Is there a gap in a chain of 2 species with biased exchange?

Each site of an infinite chain has the states |0⟩, |1⟩, and H = Σhᵢ, where hᵢ acts on 2 consecutive sites as P₁, the projector on
P₁: |01⟩ − 4|10⟩
Bound Δ, the infimum of the positive spectrum over all finite defects and domain walls between zero-energy states.

All bounds are rounded outwards (lower ones down, upper ones up). The percentage after “at least” comes from the printed bounds, and is rounded down.

The moves conserve the count N(1). Up to period 3, the repeating patterns on which no term acts are 0 and 1.

Upper bounds. H maps a finite defect in such patterns only to other shapes and positions of it, and any positive level among these is at least Δ (z is the Bloch phase per step, tried at ±1). A search of hundreds of defects for low levels gave this example:
- …000 1 000… only hops, in steps of 1. On it 17H = 17 − 4z − 4z⁻¹. At z = 1 this is 9/17.

On 3 sites, h₁+h₂ splits the strings on which it acts into connected classes:
001 010 100 (and 1 more with this spectrum): [[1,−4,0], [−4,17,−4], [0,−4,16]]/17, eigenvalues 0, 13/17, 21/17

On 4 sites, h₁+h₂+h₃ has these classes:
0001 0010 0100 1000 (and 1 more with this spectrum): [[1,−4,0,0], [−4,17,−4,0], [0,−4,17,−4], [0,0,−4,16]]/17, characteristic polynomial x(x − 1)(289x² − 578x + 257), eigenvalues 0, (17 − 4√2)/17, 1, (17 + 4√2)/17
0011 0101 0110 1001 1010 1100: [[1,−4,0,0,0,0], [−4,18,−4,−4,0,0], [0,−4,17,0,−4,0], [0,−4,0,17,−4,0], [0,0,−4,−4,33,−4], [0,0,0,0,−4,16]]/17, characteristic polynomial x(x − 1)(289x² − 578x + 257)(289x² − 867x + 546), eigenvalues 0, (17 − 4√2)/17, (51 − √417)/34, 1, (17 + 4√2)/17, …

Lower bounds. Let εₘ be the least nonzero level of m consecutive terms with open ends. Terms more than 1 apart commute, so their products are ≥ 0, and ‖h‖ ≤ 1. Squaring the block and adding its translates, as Knabe did, then gives Δ ≥ (mεₘ − 1)/(m − 1). A semidefinite program also finds a γ for which H² − γH splits into positive m-term pieces and positive distant products, so Δ ≥ γ.
m | largest matrix | εₘ ≥ | in the class of | Knabe | unknowns in the program | γ | seconds
2 | 3 | 13/17 | 001 | 9/17 | 1 | 9/17 | <0.01
3 | 6 | 0.6672 | 0001 | 0.5008 | – | not run | <0.01
4 | 10 | 0.6192 | 00001 | 0.492 | – | not run | <0.01
5 | 20 | 0.5924 | 000001 | 0.4905 | – | not run | <0.01
6 | 35 | 0.5760 | 0000001 | 0.4912 | – | not run | <0.01
7 | 70 | 0.5652 | 00000001 | 0.492 | – | not run | 0.01
8 | 126 | 0.5577 | 000000001 | 0.494 | – | not run | 0.03
9 | 252 | 0.5524 | 0000000001 | 0.496 | – | not run | 0.08

A short certificate, checked exactly, is M = {h₁,h₂} + (4/17)h₁ + (4/17)h₂ ≥ 0, with h² = h. The anticommutators have total weight 1 at distance 1, as in H², and farther terms commute and have products ≥ 0. So the translates of M add up to at most H² − (9/17)H, and Δ ≥ 9/17. On each class of connected states on which a term acts, M is
001 010 100 (and 1 more with this spectrum): [[4,−20,16], [−20,100,−80], [16,−80,64]]/289, eigenvalues 0 (×2), 168/289

The certificate meets the defect's level, so Δ = 9/17 exactly. The level ε₉ exceeds Δ by at least 4.3%.